Extending a lower bound as orbitals are added: one C=N bond and one C–H σ bond of the molecule C=NNC with its H5–C1–N2–N3 dihedral at 115°

The molecule C₂H₆N₂ (SMILES C=NNC, with its heavy atoms numbered from the left), turned about its C1–N2 bond so that the dihedral H5–C1–N2–N3 is 115° (from 175°). Bond lengths in Å: C1–N2 1.26; C1–H5 1.07. We keep 6 electrons in 6 localized RHF/6-31G orbitals, and freeze the other 26. Filled in the mean field: 1 = σ(C1–N2), 2 = σ(C1–H5), 3 = π(C1–N2). Empty: 4 = π*(C1–N2), 5 = σ*(C1–H5), 6 = σ*(C1–N2).

Let a_p and b_p remove an up and a down electron from orbital p, and E_pq = a_p†a_q + b_p†b_q. Then H = Σ h_pq E_pq + ½ Σ (pq|rs) (E_pq E_rs − δ_qr E_ps) is defined by these rounded integrals, with h_pq = h_qp and (pq|rs) = (qp|rs) = (rs|pq). Any others are set to zero. That can drop small repulsion integrals. With that and the rounding, this H is only a model of the active space. Energies are in millihartree.
h11 = −3751, h22 = −2931, h33 = −2710, h44 = −2422, h55 = −2033, h66 = −2315, h12 = −117, h13 = −37, h14 = 22, h15 = −29, h16 = −20, h23 = −86, h24 = −27, h25 = −332, h26 = −99, h34 = −53, h35 = −19, h36 = −27, h45 = 39, h46 = 12, h56 = −42
(11|11) = 829, (11|22) = 410, (11|33) = 556, (11|44) = 554, (11|55) = 417, (11|66) = 728, (22|22) = 694, (22|33) = 383, (22|44) = 390, (22|55) = 643, (22|66) = 442, (33|33) = 488, (33|44) = 493, (33|55) = 378, (33|66) = 531, (44|44) = 520, (44|55) = 386, (44|66) = 547, (55|55) = 645, (55|66) = 445, (66|66) = 698
(12|12) = 13, (13|13) = 66, (14|14) = 30, (15|15) = 15, (16|16) = 161, (23|23) = 21, (24|24) = 24, (25|25) = 159, (26|26) = 25, (34|34) = 152, (35|35) = 13, (36|36) = 30, (45|45) = 16, (46|46) = 41, (56|56) = 24
(11|16) = −67, (11|25) = 100, (11|26) = 40, (11|34) = −54, (22|12) = 19, (22|13) = 17, (22|15) = 23, (22|16) = 77, (22|24) = 12, (22|34) = 100, (22|56) = 15, (33|16) = −27, (33|25) = 75, (33|26) = 22, (33|34) = −32, (44|16) = −37, (44|25) = 82, (44|26) = 19, (44|34) = −42, (55|12) = 14, (55|13) = 15, (55|15) = 17, (55|16) = 79, (55|25) = −13, (55|34) = 93, (66|16) = −38, (66|25) = 109, (66|26) = 29, (66|34) = −27
(12|15) = 12, (12|16) = 13, (12|26) = 13, (12|56) = 14, (13|14) = −15, (13|23) = 12, (13|24) = 16, (13|34) = 13, (13|46) = 46, (14|36) = 27, (15|26) = 13, (15|56) = 17, (16|25) = 34, (16|34) = 118, (23|24) = 21, (23|35) = 13, (23|45) = 15, (24|35) = 14, (24|45) = 17, (24|46) = 13, (25|34) = 33, (26|34) = −12, (26|56) = 19, (35|45) = 13

We have numbered the empty orbitals roughly in order of falling occupation, from a preliminary diagonalization of the whole active space. We begin with orbitals 1 to 4, dropping every term of H that has another, and then bring back the others one at a time. H, E₀, the operators and the sums over orbitals always refer to the orbitals kept so far.

E₀ is the lowest energy of this finite-basis H for 6 electrons with total spin 0. ⟨H⟩ is linear in the moments γ_pq = ⟨E_pq⟩ and Γ(pq|rs) = ⟨E_pq E_rs⟩ − δ_qr γ_ps, the spin-free one- and two-electron reduced density matrices (RDMs). As H is real, we can take the state to be real, with γ_pq = γ_qp and Γ(pq|rs) = Γ(rs|pq) = Γ(qp|sr). Minimizing ⟨H⟩ over all values of the moments that meet a chosen set of necessary conditions is a semidefinite program, and gives a lower bound (the variational 2-RDM method, or bootstrap).

Our operators are the excitations E_pq, the triplet excitations M_pq = √6 b_p†a_q, the singlet pairs S_pq = b_q a_p + b_p a_q, the triplet pairs T_pq = √6 a_q a_p, the hole pairs S† and T†, and c_p = √2 a_p and c†. The square roots only clear fractions. Averaging a state over all directions of its spin leaves γ and Γ unchanged, so we always do so, for trial states too. Then γ and Γ determine the averages of our operators' products. Normal ordering gives
⟨E_pq†E_rs⟩ = δ_pr γ_qs + Γ(qp|rs)
⟨M_pq†M_rs⟩ = 3δ_pr γ_qs − Γ(qp|rs) − 2Γ(qs|rp)
⟨S_pq†S_rs⟩ = Γ(pr|qs) + Γ(ps|qr)
⟨T_pq†T_rs⟩ = Γ(pr|qs) − Γ(ps|qr)
For holes, add 2δ_pq w_rs + 2δ_rs w_pq − δ_ps w_rq − δ_rq w_ps to each Γ(pq|rs), where w = δ − γ.

The N-representability conditions that we impose are:
- Sum rules, two for the number of electrons and one for the total spin: Σ γ_pp = 6, Σ_r Γ(pq|rr) = 5γ_pq and Σ_r Γ(pr|rq) = −γ_pq.
- Box bounds: 0 ≤ γ_pp ≤ 2, 0 ≤ Γ(pp|qq) ≤ 4, and any other γ is within ±1 and Γ within ±2.
- ⟨A†A⟩ ≥ 0 for each single operator A above.
- The square O†O has ⟨O†O⟩ ≥ 0 for every real combination O of the operators in a chosen basis, so that their moment matrix ⟨A†B⟩ is positive semidefinite. It has a block for each type of operator, and the constant 1 counts as type E. Complete blocks give the P (S, T), Q (S†, T†) and G (E, M) conditions. With only two holes, as at the start, Q alone would already be exact.

This H is small enough to diagonalize, so we do that first. To make a trial state, we take the main kets of the exact lowest state, and optimize and round their amplitudes. This trial state, which we don't normalize, gives an upper bound. In its kets, pq creates the singlet pair a_p†b_q† + a_q†b_p†, and pp creates a_p†b_p†.
ψ = 100|11 22 33⟩ − 21|11 22 44⟩ − 3|11 23 44⟩ + 3|11 24 33⟩ − 2|14 22 33⟩ − |11 33 44⟩
Its energy is U ≈ −11611.181, and its correlation energy, counted from its first ket, is 34. The orbitals hold 2.00, 2.00, 1.91 and 0.09 electrons. By the gap we mean U minus the lower bound, and by a gain or loss a rise or fall of the lower bound. We also solve with complete blocks beforehand, and use that bound and E₀ to judge our progress and decide when to stop.

We start with these operators in the basis:
Complete blocks: S, T
The bound is then −12516.

At each step we look for single operators or small groups that would rule out the current minimizer, and shortlist them, mainly by cheap estimates that use ψ. We try each candidate by solving again, and keep the one that raises the bound most per operator. Those that we show or work through are picked afterwards: the winner, and a sample that favours large gains and violations. Choices are made before rounding, and ties or very near ties are broken arbitrarily. Gains, losses and computed bounds follow from the rounded gaps, so a very small gain or loss shows as zero. Moments, matrix entries, weights and other diagnostics are each rounded from unrounded values, so they can disagree in the last digits, or show as zero when small. Numbers are computed in floating point unless they are called proved. Proved bounds are rounded outwards, and the windows between them come from the printed numbers, as do percentages. By the minimizer we mean the optimal moments, taken near their analytic centre if they aren't unique.

In tables, O combines the new operators, and perhaps some already in the basis, so that its square has a negative average at the minimizer.

Steps 1 to 10, showing only what we keep:
step | gap | add | O | ⟨O†O⟩ | in ψ | gain
1 | 905 | M23, M24 | M23 − M24 | −4.9 | <0.01 | 237
2 | 668 | M13, M31 | M13 − M31 | −11 | 0.3 | 201
3 | 467 | M11, M21, M33 | M21 + 0.8 M11 − 0.7 M33 | −9.5 | 0.01 | 222
4 | 245.2 | M14 | M13 + M14 | −3.4 | <0.01 | 60.9
5 | 184.3 | M34 | M11 − 0.9 M34 | −2.8 | 0.21 | 70.6
6 | 113.7 | M12 | M12 − M21 | −7.5 | 0.01 | 41.8
7 | 71.9 | M32 | M23 − M32 | −10 | 0.3 | 40.5
8 | 31.4 | M43 | M34 − 0.4 M43 | −0.40 | 0.21 | 20.6
9 | 10.80 | M22 | M13 + M22 + 0.4 M32 | −0.22 | 0.024 | 3.16
10 | 7.64 | M41 | M14 − 0.9 M21 − 0.1 M41 | −0.079 | 0.035 | 3.12

With 14 operators added, the gap is 4.52. We stop here to keep the program small. We try removing each operator in turn, and drop 9 that add little. We keep these, with a gap of 4.59:
Block M: all but M42 and M44
Block S: all but S12, S13 and S14

The sum-of-squares certificate for the conditions that we chose, rounded to rational numbers and verified in exact arithmetic, proves E₀ ≥ −11615.77.

With the trial state, we have proved −11615.77 ≤ E₀ ≤ −11611.18, a window of 4.59, or 14% of ψ's correlation energy. Our earlier diagonalization gave E₀ ≈ −11611.57, so the lower bound is off by 4.20 and the upper by 0.39.

Now bring back orbital 5, σ*(C1–H5). That can lower E₀, so the last lower bound need not hold.

As before, we first diagonalize H, solve with complete blocks, and make a trial state:
ψ = 200|11 22 33⟩ − 43|11 22 44⟩ − 18|11 33 55⟩ + 7|11 24 33⟩ − 5|11 23 44⟩ + 4|11 22 35⟩ + 4|11 23 45⟩ + 4|11 44 55⟩ − 3|11 33 44⟩ − 3|14 22 33⟩ − 2|11 22 34⟩ + 2|11 22 45⟩ − 2|15 22 33⟩ − 2|22 33 44⟩ − |11 23 55⟩ − |12 33 55⟩ − |22 33 55⟩
Its energy is U ≈ −11629.031, and its correlation energy, counted from its first ket, is 52. The orbitals hold 2.00, 1.98, 1.91, 0.10 and 0.02 electrons, each rounded separately.

With the basis that we have, the bound is −14031.

The dual solution is a certificate: it writes ⟨H⟩ as the bound plus nonnegative terms, such as weighted squares. A term's slack is its value in ψ, so the slacks add up to the gap and show where the bound, or ψ, falls short. In a tight certificate, an operator's square can therefore have a large weight only if the operator nearly annihilates ψ. A certificate's split into squares isn't unique, so squares that we quote in different places can come from different splits.

No operator in the basis acts on the new orbital yet. So for as long as box bounds account for over 30% of the gap, we try whole classes of operators that do, and keep the class that gains most per operator if it closes at least a fifth of the gap. The gap is 2402.
Terms with most slack, taking at most one from each block: 188(2 − Γ(25|55)) has 375; 162(2 − Γ(22|25)) has 323.
The off-diagonal moments that lower the minimizer's energy most, relative to ψ, are Γ(11|25) = −2 (0.00 in ψ; coefficient 200 in ⟨H⟩, counting every term with this moment), Γ(25|44) = −2 (0.00 in ψ; coefficient 164 in ⟨H⟩), Γ(25|33) = −2 (0.00 in ψ; coefficient 150 in ⟨H⟩) and Γ(25|25) = −2 (−0.18 in ψ; coefficient 159 in ⟨H⟩).
add | gain
E15, E25, E35, E45 | 59
E15, E25, E35, E45, E51, E52, E53, E54, E55 | 876
E51, E52, E53, E54 | 12
M15, M25, M35, M45 | 1283
M15, M25, M35, M45, M51, M52, M53, M54, M55 | 2348
M51, M52, M53, M54 | 999
S15, S25, S35, S45, S55 | 1808
S15†, S25†, S35†, S45†, S55† | 372
T15, T25, T35, T45 | 64
T15†, T25†, T35†, T45† | 49
We keep S15, S25, S35, S45 and S55.

The gap is 594.
Slack in each block or other part of the certificate, leaving out any that rounds to zero: box bounds 548, single operators 4, M 12, S 30.
Terms with most slack: 65(2 + Γ(11|25)) has 130; 38(2 + Γ(25|34)) has 75; 36(2 + Γ(25|43)) has 72.
Off the diagonal, the energy is lowered most by Γ(11|25) = −2 (0.00 in ψ; coefficient 200 in ⟨H⟩), Γ(25|44) = −1.97 (0.00 in ψ; coefficient 164 in ⟨H⟩), Γ(25|33) = −0.89 (0.00 in ψ; coefficient 150 in ⟨H⟩) and Γ(25|43) = −2 (0.01 in ψ; coefficient 66 in ⟨H⟩).
add | gain
E15, E25, E35, E45 | 7
E15, E25, E35, E45, E51, E52, E53, E54, E55 | 149
E51, E52, E53, E54 | 0
M15, M25, M35, M45 | 496
M15, M25, M35, M45, M51, M52, M53, M54, M55 | 558
M51, M52, M53, M54 | 437
S15†, S25†, S35†, S45†, S55† | 93
T15, T25, T35, T45 | 5
T15†, T25†, T35†, T45† | 6
We keep M15, M25, M35 and M45.

Step 1. The gap is 97.9. We try 22 candidates, and show 9.
(a) The minimizer has Γ(25|34) = −2 (−0.04 in ψ; coefficient 66 in ⟨H⟩), γ22 = 1.88, γ55 = 0.13, Γ(22|44) = 0.34, Γ(24|35) = 1.63, Γ(24|42) = −0.12, Γ(33|55) = 0.16 and Γ(35|53) = −0.10. For O = M35 − 0.4 M42,
⟨O†O⟩ = [3γ55 − 2Γ(33|55) − Γ(35|53)] + 0.16[3γ22 − 2Γ(22|44) − Γ(24|42)] + 0.8[Γ(24|35) + 2Γ(25|34)] = 0.17 + 0.81 − 1.90 = −0.92, against 0.82 in ψ.
Adding M42 gains 40.0.
(b) The minimizer has Γ(25|34) = −2 (−0.04 in ψ; coefficient 66 in ⟨H⟩) and Γ(24|35) = 1.63 (−0.04 in ψ; coefficient 28 in ⟨H⟩). For A = T23† and B = T45†,
⟨A†A⟩ = 6 − 3γ22 − 3γ33 + Γ(22|33) − Γ(23|32) = 0.10
⟨A†B⟩ = Γ(24|35) − Γ(25|34) = 3.63, ⟨B†B⟩ = 6 − 3γ44 − 3γ55 + Γ(44|55) − Γ(45|54) = 5.16
So O = A − 0.5B has ⟨O†O⟩ = −2.2, against 1.4 in ψ.
Adding T23† and T45† gains 41.0.
Gains from other candidates: E25, E34 and E43 → 51.7; E25 and E43 → 43.5; M52 → 26.7; M53 → 39.2; M54 → 2.4; S12 → 3.1; T23 and T45 → 36.1.
We keep M42, which moves an electron from σ(C1–H5) to π*(C1–N2) and flips its spin.

Step 2. The gap is 57.9. We try 22 candidates, and show 8.
Slack by part: single operators 3, M 33, S 22.
Terms with most slack: the square of S55 − 0.36 S25 + 0.25 S22 + 0.06 S44 + … with weight 158 has 16; the square of M35 − 0.46 M45 − 0.18 M42 + 0.17 M24 + … with weight 89 has 13.
Off the diagonal, the energy is lowered most by Γ(25|34) = −0.85 (−0.04 in ψ; coefficient 66 in ⟨H⟩), Γ(25|25) = −0.43 (−0.18 in ψ; coefficient 159 in ⟨H⟩) and Γ(15|22) = −0.54 (−0.04 in ψ; coefficient 46 in ⟨H⟩).
add | O | ⟨O†O⟩ | in ψ | gain
E25, E34, E43 | E25 + 0.7 E34 + 0.5 E43 | −0.75 | 0.23 | 16.4
M52 | M12 + 0.8 M25 − 0.3 M52 | −0.37 | 0.29 | 16.7
M53 | M24 + 0.7 M13 − 0.3 M53 | −0.36 | 0.43 | 10.4
S13 | S35 − 0.6 S15 + 0.2 S13 − 0.1 S11 − 0.06 S33 | −0.038 | 0.13 | 2.8
S22†, S25†, S55† | S22† − 0.5 S25† + 0.2 S55† | −0.31 | 0.050 | 17.3
S22†, S55† | S22† + 0.2 S55† | −0.19 | 0.049 | 15.8
T13†, T14† | T13† − T14† | −0.31 | 0.001 | 7.3
T14†, T23†, T45† | T23† − 0.7 T14† − 0.4 T45† | −0.78 | 0.88 | 10.3
We keep M52, which moves an electron from σ(C1–H5) to σ*(C1–H5) and flips its spin. To see why M25 and M52 go together, note that M25|11 33 55⟩ = −M52|11 22 33⟩. These kets have amplitudes −18 and 200 in ψ, so they cancel in M25 − 0.09 M52. Its square averages to 0.0027 in ψ, against 0.051 for M25 alone. The new certificate has M52 in the square of M25 + 0.26 M22 + 0.24 M12 − 0.18 M52 + …, with weight 105, and its cross terms with M52 supply 111 of the coefficient 159 of Γ(25|25) in ⟨H⟩.

Step 3. The gap is 41.2. We try 22 candidates.
Slack by part: single operators 1.5, M 30.2, S 9.5.
Terms with most slack: the square of M35 − 0.51 M45 + 0.17 M34 − 0.17 M23 + … with weight 98 has 11; the square of S25 − 0.53 S55 − 0.17 S44 + 0.15 S35 + … with weight 143 has 7.
Off the diagonal, the energy is lowered most by Γ(25|34) = −0.63 (−0.04 in ψ; coefficient 66 in ⟨H⟩), γ25 = 0.05 (0.00 in ψ; coefficient −664 in ⟨H⟩) and Γ(25|25) = −0.33 (−0.18 in ψ; coefficient 159 in ⟨H⟩).
As a check, we then solve for each operator not yet in block M, with these gains: M44 → 1.7; M51 → 1.0; M53 → 6.9; M54 → 2.5; M55 → 1.7.
And for each not yet in block S: S12 → 0.3; S13 → 0.5; S14 → 0.3.
The best of these is also the best of our candidates. We keep M53, which moves an electron from π(C1–N2) to σ*(C1–H5) and flips its spin. The new certificate has M53 in the square of M24 − 0.52 M23 + 0.2 M13 − 0.12 M53 + …, with weight 69, and its cross terms with M53 supply 32 of the coefficient 66 of Γ(25|34) in ⟨H⟩.

Step 4. The gap is 34.3. We try 22 candidates, and show 14.
(a) The minimizer has Γ(25|34) = −0.46 (−0.04 in ψ; coefficient 66 in ⟨H⟩) and Γ(25|43) = −0.09 (0.01 in ψ; coefficient 66 in ⟨H⟩). For A = E25, B = E34, C = E43 and D = E52,
⟨A†A⟩ = γ55 + Γ(25|52) = 0.06
⟨A†B⟩ = Γ(25|43) = −0.09, ⟨B†B⟩ = γ44 + Γ(34|43) = 0.13
⟨A†C⟩ = Γ(25|34) = −0.46, ⟨B†C⟩ = Γ(34|34) = −0.48, ⟨C†C⟩ = γ33 + Γ(34|43) = 1.84
⟨A†D⟩ = Γ(25|25) = −0.33, ⟨B†D⟩ = Γ(25|34) = −0.46, ⟨C†D⟩ = Γ(25|43) = −0.09, ⟨D†D⟩ = γ22 + Γ(25|52) = 1.94
So O = A + B + 0.4C + 0.4D has ⟨O†O⟩ = −0.80, against 0.22 in ψ.
Adding E25, E34, E43 and E52 gains 10.5.
(b) The minimizer has Γ(25|34) = −0.46 (−0.04 in ψ; coefficient 66 in ⟨H⟩), Γ(25|43) = −0.09 (0.01 in ψ; coefficient 66 in ⟨H⟩), γ33 = 1.87, γ44 = 0.15, γ55 = 0.06, Γ(25|52) = 0.00, Γ(34|34) = −0.48 and Γ(34|43) = −0.02. For O = E25 + 0.9 E34 + 0.4 E43,
⟨O†O⟩ = [γ55 + Γ(25|52)] + 0.81[γ44 + Γ(34|43)] + 0.16[γ33 + Γ(34|43)] + 1.8Γ(25|43) + 0.8Γ(25|34) + 0.72Γ(34|34) = 0.06 + 0.11 + 0.30 − 0.16 − 0.37 − 0.35 = −0.41, against 0.091 in ψ.
Adding E25, E34 and E43 gains 7.4.
Gains from other candidates: E15, E35, E42 and E45 → 1.4; E15, E35 and E45 → 0.9; M44 → 2.1; M44 and M55 → 2.1; M51 → 0.8; M54 → 2.2; M55 → 2.1; S14 → 0.4; S11†, S22† and S55† → 4.9; S11†, S33† and S44† → 5.2; T13†, T14† and T34† → 4.4; T14† and T34† → 0.8.
We keep E25, E34, E43 and E52. The new certificate has E52 in the square of E34 + 0.71 E25 + 0.3 E43 + 0.18 E52, with weight 35, and its cross terms with E52 supply 13 of the coefficient 66 of Γ(25|34) in ⟨H⟩.

Step 5. The gap is 23.84. We try 35 candidates, and show 10.
Terms with most slack: the square of M23 + 0.39 M33 − 0.38 M24 + 0.21 M22 + … with weight 78 has 5; the square of S55 − 0.51 S25 − 0.21 S45 − 0.17 S35 + … with weight 114 has 3.3.
Off the diagonal, the energy is lowered most by Γ(25|25) = −0.30 (−0.18 in ψ; coefficient 159 in ⟨H⟩), Γ(22|34) = −0.10 (−0.03 in ψ; coefficient 200 in ⟨H⟩) and Γ(34|55) = −0.05 (0.00 in ψ; coefficient 186 in ⟨H⟩).
add | O | ⟨O†O⟩ | in ψ | gain
E14 | E14 + E34 + 0.2 E43 | −0.17 | 0.005 | 1.33
E21 | E25 − 0.4 E21 − 0.3 E34 + 0.1 E52 | −0.010 | 0.0082 | 0.11
E31 | E34 + 0.25 E43 + 0.2 E31 + 0.07 E52 | −0.0051 | 0.013 | 0.21
E55 | E34 + 0.5 E55 + 0.3 E43 | −0.021 | 0.026 | 1.69
M44 | M44 − 0.9 M13 | −0.17 | 0.018 | 2.09
M55 | M55 + 0.8 M13 | −0.18 | 0.011 | 2.09
S12 | S25 + 0.4 S45 + 0.2 S24 + 0.1 S55 + 0.05 S12 | −0.0039 | 0.0058 | 0.47
S11†, S33†, S44† | S33† + 0.9 S11† + 0.3 S44† | −0.30 | 0.023 | 6.24
S22†, S55† | S22† + 0.2 S55† | −0.074 | 0.049 | 4.71
T13†, T14†, T34† | T14† − 0.9 T34† − 0.6 T13† | −0.43 | 0.007 | 6.35
We keep S22† and S55†. Note that S22†|11 33 55⟩ = S55†|11 22 33⟩. These kets have amplitudes −18 and 200 in ψ, so they cancel in S22† + 0.09 S55†. Its square averages to 0.0010 in ψ, against 0.033 for S22† alone. The new certificate has S55† in the square of S22† + 0.13 S55†, with weight 137, and its cross terms with S55† supply 70 of the coefficient 159 of Γ(25|25) in ⟨H⟩.

Steps 6 to 9, showing only what we keep:
step | gap | add | O | ⟨O†O⟩ | in ψ | gain
6 | 19.13 | M44 | M44 − 0.8 M13 | −0.14 | 0.017 | 2.38
7 | 16.75 | S11†, S33†, S44† | S11† + S33† + 0.3 S44† | −0.22 | 0.023 | 4.56
8 | 12.19 | S12 | S25 + 0.05 S12 − 0.03 S23 | −0.0037 | 0.0045 | 0.92
9 | 11.27 | E32, E45 | E45 + 0.6 E32 | −0.033 | 0.026 | 1.41

With 25 operators added, the gap is 9.86. We stop here to keep the program small. We try removing each operator in turn, and drop S15 and S45, which add little. The gap is then 10.05.

The sum-of-squares certificate for the conditions that we chose, rounded to rational numbers and verified in exact arithmetic, proves E₀ ≥ −11639.08.

With the trial state, we have proved −11639.08 ≤ E₀ ≤ −11629.03, a window of 10.05, or 19% of ψ's correlation energy. Our earlier diagonalization gave E₀ ≈ −11629.37, so the lower bound is off by 9.71 and the upper by 0.34.

Now bring back orbital 6, σ*(C1–N2).

As before, we first diagonalize H, solve with complete blocks, and make a trial state:
ψ = 200|11 22 33⟩ − 38|11 22 44⟩ − 18|11 33 55⟩ − 10|22 33 66⟩ + 6|11 22 36⟩ + 6|11 24 33⟩ − 6|16 22 34⟩ + 5|11 22 35⟩ + 5|13 22 46⟩ − 4|11 23 44⟩ + 4|11 23 45⟩ + 4|11 44 55⟩ − 3|11 22 34⟩ − 3|11 22 66⟩ − 3|11 33 44⟩ − 3|14 22 33⟩ + 3|22 44 66⟩ − 2|11 26 33⟩ + 2|12 33 56⟩ − 2|15 22 33⟩ − 2|22 33 44⟩ − |11 23 55⟩ + |11 26 34⟩ + |16 34 55⟩
Its energy is U ≈ −11655.485, and its correlation energy, counted from its first ket, is 78. The orbitals hold 1.99, 1.98, 1.92, 0.08, 0.02 and 0.02 electrons, each rounded separately.

With the basis that we have, the bound is −17024.

The gap is 5369.
Slack by part: box bounds 5302, single operators 8, M 46, S 8, S† 5.
Terms with most slack: 236(2 + Γ(16|43)) has 481; 236(2 + Γ(16|34)) has 433; 161(2 + Γ(16|16)) has 306.
Off the diagonal, the energy is lowered most by Γ(16|43) = −2 (0.04 in ψ; coefficient 236 in ⟨H⟩), Γ(16|34) = −2 (−0.16 in ψ; coefficient 236 in ⟨H⟩), Γ(16|55) = −2 (0.00 in ψ; coefficient 158 in ⟨H⟩) and Γ(16|22) = −2 (0.00 in ψ; coefficient 154 in ⟨H⟩).
add | gain
E16, E26, E36, E46, E56 | 1664
E16, E26, E36, E46, E56, E61, E62, E63, E64, E65, E66 | 2641
E61, E62, E63, E64, E65 | 1019
M16, M26, M36, M46, M56 | 3408
M16, M26, M36, M46, M56, M61, M62, M63, M64, M65, M66 | 5102
M61, M62, M63, M64, M65 | 3132
S16, S26, S36, S46, S56, S66 | 2276
S16†, S26†, S36†, S46†, S56†, S66† | 1360
T16, T26, T36, T46, T56 | 273
T16†, T26†, T36†, T46†, T56† | 114
We keep M16, M26, M36, M46 and M56.

The gap is 1961.
Terms with most slack: 233(2 + Γ(16|55)) has 465; 161(2 + Γ(16|16)) has 306.
Off the diagonal, the energy is lowered most by Γ(16|34) = −2 (−0.16 in ψ; coefficient 236 in ⟨H⟩), Γ(16|55) = −2 (0.00 in ψ; coefficient 158 in ⟨H⟩) and Γ(16|16) = −2 (−0.10 in ψ; coefficient 161 in ⟨H⟩).
add | gain
E16, E26, E36, E46, E56 | 651
E16, E26, E36, E46, E56, E61, E62, E63, E64, E65, E66 | 1459
E61, E62, E63, E64, E65 | 500
M61, M62, M63, M64, M65 | 1397
M61, M62, M63, M64, M65, M66 | 1694
S16, S26, S36, S46, S56, S66 | 871
S16†, S26†, S36†, S46†, S56†, S66† | 734
T16, T26, T36, T46, T56 | 246
T16†, T26†, T36†, T46†, T56† | 144
We keep M61, M62, M63, M64, M65 and M66.

Step 1. The gap is 267.2. We try 30 candidates.
Slack by part: single operators 2, E 6, M 218, S 28, S† 13.
Terms with most slack: the square of M36 + 0.69 M14 − 0.35 M41 − 0.32 M63 + … with weight 64 has 59; the square of S25 − 0.46 S55 − 0.23 S22 + 0.04 S44 + … with weight 165 has 25.
As a check, we then solve for each operator not yet in block E, with these gains: the constant → 0.1; E11 → 1.5; E12 → 10.3; E13 → 0.2; E14 → 1.1; E15 → 6.5; E16 → 146.9; E21 → 2.9; E22 → 3.0; E23 → 0.5; E24 → 0.4; E26 → 14.6; E31 → 3.5; E33 → 0.1; E35 → 0.0; E36 → 0.7; E41 → 0.0; E42 → 0.5; E44 → 0.1; E46 → 5.8; E51 → 2.2; E53 → 0.0; E54 → 0.4; E55 → 5.0; E56 → 5.5; E61 → 93.3; E62 → 2.6; E63 → 0.0; E64 → 0.5; E65 → 2.6; E66 → 7.2.
The best of these is also the best of our candidates. We keep E16, which moves an electron from σ*(C1–N2) to σ(C1–N2). Since E16 puts an electron into the nearly full σ(C1–N2), it nearly annihilates ψ, and its square averages to only 0.019 there. The new certificate has E16 in the square of E16 + 0.75 E34 + 0.44 E43 + 0.1 E52 + …, with weight 161, and its cross terms with E16 supply 143 of the coefficient 236 of Γ(16|34) in ⟨H⟩.

Step 2. The gap is 120.3. We try 29 candidates, and show 10.
Terms with most slack: the square of M16 − 0.25 M44 − 0.22 M34 − 0.21 M61 + … with weight 123 has 26; the square of E16 + 0.75 E34 + 0.44 E43 + 0.1 E52 + … with weight 161 has 21.
(a) The minimizer has Γ(13|14) = 0.107 (0.00 in ψ; coefficient −30 in ⟨H⟩), γ44 = 0.28 (0.08 in ψ), Γ(11|11) = 1.81 (1.98 in ψ), γ11 = 1.83, γ33 = 1.72, Γ(33|44) = 0.10 and Γ(34|43) = −0.07. For O = S34† − 0.5 S11†,
⟨O†O⟩ = [2 − γ33 − γ44 + Γ(33|44) + Γ(34|43)] + 0.25[4 − 4γ11 + 2Γ(11|11)] − 2Γ(13|14) = 0.030 + 0.075 − 0.214 = −0.109, against 0.022 in ψ.
Adding S34† gains 4.9.
(b) The minimizer has Γ(16|34) = −0.44 (−0.16 in ψ; coefficient 236 in ⟨H⟩) and Γ(16|16) = −0.47 (−0.10 in ψ; coefficient 161 in ⟨H⟩). For A = E16, B = E34, C = E43 and D = E61,
⟨A†A⟩ = γ66 + Γ(16|61) = 0.17
⟨A†B⟩ = Γ(16|43) = 0.03, ⟨B†B⟩ = γ44 + Γ(34|43) = 0.21
⟨A†C⟩ = Γ(16|34) = −0.44, ⟨B†C⟩ = Γ(34|34) = −0.39, ⟨C†C⟩ = γ33 + Γ(34|43) = 1.65
⟨A†D⟩ = Γ(16|16) = −0.47, ⟨B†D⟩ = Γ(16|34) = −0.44, ⟨C†D⟩ = Γ(16|43) = 0.03, ⟨D†D⟩ = γ11 + Γ(16|61) = 1.83
So O = A + 0.8B + 0.4C + 0.4D has ⟨O†O⟩ = −0.34, against 0.23 in ψ.
Adding E61 gains 31.7.
Gains from other candidates: E15 → 1.4; E36 → 1.5; M54 → 4.8; S66 → 16.1; S15† → 3.3; S25† → 12.9; S66† → 15.1; T12†, T25† and T26† → 9.1.
We keep E61, which moves an electron from σ(C1–N2) to σ*(C1–N2).

Step 3. The gap is 88.6. We try 31 candidates, and show 9.
Slack by part: single operators 4, E 15, M 53, S 11, S† 6.
(a) The minimizer has Γ(11|55) = 0.33 (0.04 in ψ) and Γ(11|34) = 0.16 (−0.04 in ψ; coefficient −108 in ⟨H⟩). For A = E11, B = E22, C = E34 and D = E55,
⟨A†A⟩ = γ11 + Γ(11|11) = 3.73
⟨A†B⟩ = Γ(11|22) = 3.53, ⟨B†B⟩ = γ22 + Γ(22|22) = 3.44
⟨A†C⟩ = Γ(11|34) = 0.16, ⟨B†C⟩ = Γ(22|34) = −0.19, ⟨C†C⟩ = γ44 + Γ(34|43) = 0.24
⟨A†D⟩ = Γ(11|55) = 0.33, ⟨B†D⟩ = Γ(22|55) = 0.01, ⟨C†D⟩ = Γ(34|55) = −0.14, ⟨D†D⟩ = γ55 + Γ(55|55) = 0.28
So O = A − B − C − 0.9D has ⟨O†O⟩ = −1.0, against 0.11 in ψ.
Adding E11, E22 and E55 gains 39.6, and separately they gain 0.7, 2.2 and 13.8.
(b) The minimizer has Γ(22|22) = 1.65 (1.97 in ψ), Γ(22|25) = 0.072 (0.00 in ψ; coefficient 0 in ⟨H⟩), γ25 = −0.061 (0.00 in ψ; coefficient −664 in ⟨H⟩), γ22 = 1.791, γ55 = 0.21, Γ(22|55) = 0.01 and Γ(25|52) = 0.01. For O = S25† − 0.8 S22†,
⟨O†O⟩ = [2 − γ22 − γ55 + Γ(22|55) + Γ(25|52)] + 0.64[4 − 4γ22 + 2Γ(22|22)] − 1.6[2Γ(22|25) − 2γ25] = 0.02 + 0.09 − 0.43 = −0.32, against 0.025 in ψ.
Adding S25† gains 10.4.
(c) The minimizer has Γ(13|64) = −0.16 (0.00 in ψ; coefficient 92 in ⟨H⟩), Γ(11|66) = 0, Γ(14|63) = 0.03, Γ(16|61) = 0, Γ(33|44) = 0.08 and Γ(34|43) = −0.05. For O = S16 + 0.9 S34,
⟨O†O⟩ = [Γ(11|66) + Γ(16|61)] + 0.81[Γ(33|44) + Γ(34|43)] + 1.8[Γ(13|64) + Γ(14|63)] = 0.00 + 0.02 − 0.23 = −0.21, against 0.023 in ψ.
Adding S16 gains 16.4.
Gains from other candidates: E11 and E22 → 21.5; E12 → 3.2; E55 → 13.8; E66 → 5.4; S66 → 9.5; T12†, T25† and T26† → 7.5.
We keep S16, which takes a singlet pair from σ(C1–N2) and σ*(C1–N2). Since S16 takes an electron from the nearly empty σ*(C1–N2), it nearly annihilates ψ, and its square averages to only 0.016 there. The new certificate has S16 in the square of S16 + 0.79 S34 + 0.49 S25 + 0.04 S55 + …, with weight 126, and its cross terms with S16 supply 21 of the coefficient 34 of Γ(15|65) in ⟨H⟩.

Steps 4 to 12, showing only what we keep:
step | gap | add | O | ⟨O†O⟩ | in ψ | gain
4 | 72.2 | E55 | E16 + 0.7 E34 + 0.7 E55 + 0.4 E43 + 0.3 E61 | −0.15 | 0.17 | 9.6
5 | 62.6 | E11, E22 | E34 − 0.9 E11 + 0.9 E22 + 0.7 E55 + 0.3 E43 | −0.52 | 0.060 | 18.5
6 | 44.1 | E66 | E55 − E66 − 0.8 E11 + 0.8 E22 | −0.073 | 0.010 | 6.2
7 | 37.9 | E26 | E26 − 0.7 E34 − 0.3 E43 | −0.18 | 0.056 | 4.2
8 | 33.7 | S66† | S22† + 0.5 S11† + 0.1 S55† + 0.1 S66† | −0.062 | 0.024 | 3.9
9 | 29.78 | E31, E46 | E46 + 0.7 E31 | −0.10 | 0.010 | 6.48
10 | 23.30 | S66 | S44 + S66 + 0.3 S33 | −0.10 | 0.053 | 2.21
11 | 21.09 | 1 | E55 + 0.94 E22 − 0.3 E45 − 1.9 | −0.0085 | 0.0061 | 1.23
12 | 19.86 | E24 | E24 + 0.7 E31 + 0.7 E46 | −0.045 | 0.024 | 1.11

With 25 operators added, the gap is 18.75. We stop here to keep the program small. We try removing each operator in turn, and drop M56 and S35, which add little. The gap is then 19.03.

The sum-of-squares certificate for the conditions that we chose, rounded to rational numbers and verified in exact arithmetic, proves E₀ ≥ −11674.52. These are some of its main squares:
weight | operator | slack
466 | E16 + 0.32 E34 + 0.19 E55 − 0.26 + … | 1.7
153 | E55 + 0.97 E22 − 0.35 E66 − 1.33 + … | 0.8
121 | M25 − 0.2 M33 + 0.14 M35 − 0.13 M44 + … | 0.7
107 | M16 + 0.2 M34 + 0.15 M26 − 0.08 M43 + … | 0.8
46 | S44 − 0.42 S34 + 0.19 S33 − 0.16 S16 + … | 0.2
The sum E22 + E55 counts the electrons in σ(C1–H5) and σ*(C1–H5) together, and that number fluctuates much less than its parts: its variance is 0.0050 in ψ, against 0.035 for E55 alone.

With the trial state, we have proved −11674.52 ≤ E₀ ≤ −11655.48, a window of 19.04, or 24% of ψ's correlation energy. Our earlier diagonalization gave E₀ ≈ −11657.04, so the lower bound is off by 17.48 and the upper by 1.56.

Here is a summary, with the gaps that complete blocks would leave, alone and with the T1 and T2 conditions (⟨O†O + OO†⟩ ≥ 0 for every cubic O):
orbitals | operators kept | gap | with P, Q and G | with T1 and T2 too
4 | 21 | 4.59 | 0.394 | 0.394
5 | 44 | 10.05 | 1.878 | 0.344
6 | 67 | 19.03 | 6.26 | 1.641